Lowest level of a hexomino with attractive walls

· · A ·
· · B C
D E F ·

In the union of these 6 unit squares, a particle has the energy ∫|∇ψ|² + ∮αψ², so that ∂ψ/∂n + αψ = 0 on the boundary. Here α = −2 on every wall. Bound the lowest eigenvalue λ, in the continuum. How does λ respond to a change of one wall?

Bounds are rounded outwards (lower ones down, upper ones up). Gaps come from the printed bounds.

A constant ψ gives λ ≤ (−2×14)/6 = −14/3. Along a straight run of squares, the energy per unit probability is at least the lowest level of an interval with the same length and end coefficients.

direction | runs | length | α at the ends | level ≥
along x | A | 1 | −2, −2 | −5.7570
along x | BC | 2 | −2, −2 | −4.2657
along x | DEF | 3 | −2, −2 | −4.0388
along y | ABF | 3 | −2, −2 | −4.0388
along y | C, D, E | 1 | −2, −2 | −5.7570

No square's two runs are cheaper than C's, so slicing gives λ ≥ −10.0227.

From above, try a piecewise bilinear ψ with these corner values:

 ·  ·  1  1  ·
 ·  ·  0  0  1
18  2  0  0  1
18  2  0  0  ·

Summed over A to F, ∫|∇ψ|² = (6 + 0 + 6 + 1536 + 24 + 0)/6 = 262 and ∫ψ² = (12 + 0 + 12 + 4368 + 48 + 0)/36 = 370/3. The integral of ψ² is 1718/3 where α = −2. So λ ≤ −265/37 ≤ −7.162.

Hersch's method gives each shared edge its own number p, and adds p∫ψ² over that edge to the energy on one side and −p∫ψ² on the other, which changes nothing in total. Each square then separates into intervals with these Robin coefficients at their ends (α at walls), and λ is at least the lowest square's level. The table gives each interval's two coefficients and its ground state, with rounded constants and coordinates measured within the square, and adds up the exact levels, each rounded down.

square | x ends: ground state | y ends: ground state | level ≥
A | (−2, −2): cosh(2.40x − 1.2) | (1.988, −2): cosh(2.00y + 2.9) | −5.7570 − 4.0009 = −9.7579
B | (−2, −1.988): cosh(2.39(1−x) − 1.2) | (1.228, −1.988): cosh(2.01y + 0.71) | −5.7332 − 4.0217 = −9.7549
C | (1.988, −2): cosh(2.00x + 2.9) | (−2, −2): cosh(2.40y − 1.2) | −4.0009 − 5.7570 = −9.7579
D | (−2, 1.988): cosh(2.00(1−x) + 2.9) | (−2, −2): cosh(2.40y − 1.2) | −4.0009 − 5.7570 = −9.7579
E | (−1.988, 1.447): cosh(2.00(1−x) + 0.92) | (−2, −2): cosh(2.40y − 1.2) | −3.9989 − 5.7570 = −9.7559
F | (−1.447, −2): cosh(2.23x − 0.77) | (−2, −1.228): cosh(2.19(1−y) − 0.63) | −4.9721 − 4.7856 = −9.7577

Hence λ ≥ −9.7579, set by A, C and D. Subdividing tightens this. Each row below uses the optimal p on its grid for the lower bound, and Rayleigh–Ritz with piecewise biquadratic functions for the upper one. Graded parts grow as 1:3:5:… from both ends.

parts per side | numbers p | functions | lower | upper | gap/(−upper) | time
1 | 5 | 39 | −9.7578 | −9.6871 | 0.73% | 5 ms
2 equal | 34 | 125 | −9.7568 | −9.7468 | 0.10% | 10 ms
4 graded | 164 | 441 | −9.7566 | −9.7549 | 0.017% | 20 ms
8 graded | 712 | 1649 | −9.75654 | −9.75641 | 0.0013% | 50 ms
16 graded | 2960 | 6369 | −9.756526 | −9.756514 | 0.00012% | 0.3 s

With a single wall changed, the same two methods give these enclosures of λ, for seven of the ten walls.

wall | α | lower | upper
right of A | −2 → 0 | −9.757 | −9.756
bottom of DEF | −2 → 0 | −9.744 | −9.743
top of A | −2 → 0 | −9.757 | −9.756
right of F | −2 → 0 | −9.757 | −9.756
top of DE | −2 → 0 | −9.744 | −9.743
bottom of C | −2 → 0 | −9.757 | −9.756
top of C | −2 → 0 | −9.757 | −9.756